Two-sided bounds on the ionization energies of HBeCN

HBeCN is linear, in the order H–Be–C–N along z. It has Be–H = 1.32 Å, Be–C = 1.66 Å and C–N = 1.16 Å. Ĥ is the Coulomb Hamiltonian of 8 electrons (10 more are frozen) in 9 orbitals: 6σ² 7σ² 1π⁴ of Hartree–Fock (RHF) in cc-pVDZ, and the lowest 5 of the 7 virtual combinations closest to the ANO-RCC-MB space. Its rounded integrals define a finite-basis problem, not the continuum one. Energies are in eV, with totals counted from E(RHF) = −107.543 Eh. The Fock levels are 6σ −15.07 (76% on N), 7σ −13.51 (51% on H), 1π −12.94 (52% on N), 2π 1.96 (84% on Be), 8σ 8.15 (63% on Be) and 3π 9.65 (51% on C). Percentages are uncertified weights of orbitals on atoms and, below, of vectors in excitations i → a of the RHF determinant (only the largest are listed).

ψ is the lowest of 1386 ¹A₁ states (in C₂v). Bound the vertical ionization energies I₁ ≤ I₂ ≤ …, counted within each symmetry, to ²B₂ and ²A₁ states of HBeCN⁺ in the same orbitals, with trial spaces of up to n + 1 holes and n particles (1h, 2h1p, …) and sharp floors under higher levels. Bounds are rounded outwards. Widths are taken from the printed bounds; other table entries, intermediate steps and diagnostics use unrounded values.

As exceptions, the intervals for I + ε and comparisons between bounds come from the printed numbers. In the tables, the Ritz value θ₁ is an upper bound, and so is rounded up.

A converged Temple bound fixes ψ's energy at −2.3758. Counted from there, Ritz values θ_j are upper bounds on I_j. Let W be the Gram matrix of their residuals, with W₁₁ = σ₁². Let β_m be level m + 1, rounded down after an untimed diagonalization and proved by a Cholesky factorization, so that I_(m+1) ≥ β_m. If θ_m < β_m, the eigenvalues of the m×m matrix θ_j δ_jk − W_jk/√((β_m − θ_j)(β_m − θ_k)) are lower bounds on I₁ to I_m (Lehmann; Temple for m = 1).

²B₂ has 1524 states, beginning with 92% 1π hole, 81% 6σ 7σ → 2π, 86% 6σ 7σ → 2π and 61% 1π² → 3π, and β₁ = 19.25, β₂ = 19.99 and β₃ = 21.20. The bare 1π hole has θ = 12.938 + 2.376, and 18% of its variance is from 2h1p terms; its largest part is 46% 1π³ → 3π². At 5h4p, θ₁ = 13.280, θ₂ = 19.283, W₁₁ = 0.04659, W₂₂ = 1.566 and |W₁₂| = 0.005340. Temple gives I₁ ≥ 13.280 − 0.04659/(19.25 − 13.280) ≈ 13.27. For m = 2 the diagonal is 13.280 − 0.04659/6.710 = 13.27 and 19.283 − 1.566/0.707 = 17.07, and the coupling 0.005340/√(6.710×0.707) = 0.00245, so I₁ ≥ 13.27 and I₂ ≥ 17.06.
space | size | ms | θ₁ | σ₁ | I₁ ≥ (m = 1) | I₁ ≥ (m = 2) | I₁ ≥ (m = 3) | I₂ without β₁
1h | 1 | 5 | 15.32 | 7.33 | 1.66 | – | – | –
2h1p | 21 | 12 | 14.77 | 6.57 | 5.12 | – | – | ≤ 21.91
3h2p | 156 | 14 | 13.36 | 1.73 | 12.84 | – | – | ≤ 20.90
4h3p | 552 | 45 | 13.30 | 1.00 | 13.12 | −1.69 | 8.20 | [13.16, 19.49]
5h4p | 1077 | 300 | 13.2798 | 0.216 | 13.2719 | 13.2728 | 13.2738 | [18.43, 19.29]
6h5p | 1417 | 730 | 13.2791 | 0.0420 | 13.2787 | 13.2787 | 13.2788 | [19.226, 19.252]
At 5h4p, m = 3 is 1.3 times as tight as Temple. At 4h3p, m = 2 is 83 times looser than Temple.

²A₁ has 1524 states, beginning with 88% 7σ hole, 86% 6σ hole, 82% 7σ 1π → 2π and 91% 7σ 1π → 2π, and β₁ = 13.91, β₂ = 18.20 and β₃ = 18.54. The bare 7σ hole has θ = 13.510 + 2.376, and 11% of its variance is from 2h1p terms; its largest part is 57% 7σ 1π² → 3π². At 4h3p, Temple gives I₁ ≥ 13.133 − 2.086²/(13.91 − 13.133) ≈ 7.53.
space | size | ms | θ₁ | σ₁ | I₁ ≥ (m = 1) | I₁ ≥ (m = 2) | I₁ ≥ (m = 3) | I₂ without β₁
1h | 2 | 7 | 15.89 | 9.33 | – | −127 | – | [−21.67, 17.45]
2h1p | 24 | 11 | 15.29 | 8.63 | – | −12.37 | – | [−10.14, 15.94]
3h2p | 162 | 14 | 13.25 | 3.01 | −0.48 | 10.48 | – | [11.49, 14.24]
4h3p | 550 | 42 | 13.14 | 2.09 | 7.53 | 12.27 | 10.42 | [13.19, 13.99]
5h4p | 1080 | 200 | 13.041 | 0.437 | 12.820 | 13.003 | 13.005 | [13.861, 13.917]
6h5p | 1418 | 810 | 13.0376 | 0.0858 | 13.0291 | 13.0361 | 13.0362 | [13.9091, 13.9138]
At 4h3p, m = 2 is 6.4 times as tight as Temple.

The best bounds, including those from β, compare with Koopmans' theorem (ε is the Fock level, as rounded) as follows, for the distinct tabulated levels enclosed to within 2 eV:
state | largest part | I | width/I | Koopmans' −ε | I + ε
1 ²A₁ | 88% 7σ hole | [13.0362, 13.0376] | 0.011% | 13.51 | [−0.4738, −0.4724]
1 ²B₂ | 92% 1π hole | [13.2788, 13.2791] | 0.0023% | 12.94 | [0.3388, 0.3391]
2 ²A₁ | 86% 6σ hole | [13.91, 13.9138] | 0.027% | 15.07 | [−1.1600, −1.1562]
2 ²B₂ | 81% 6σ 7σ → 2π | [19.25, 19.252] | 0.010% | – | –

So 1 ²A₁ lies at least 0.2412 eV below 1 ²B₂, against Koopmans' order.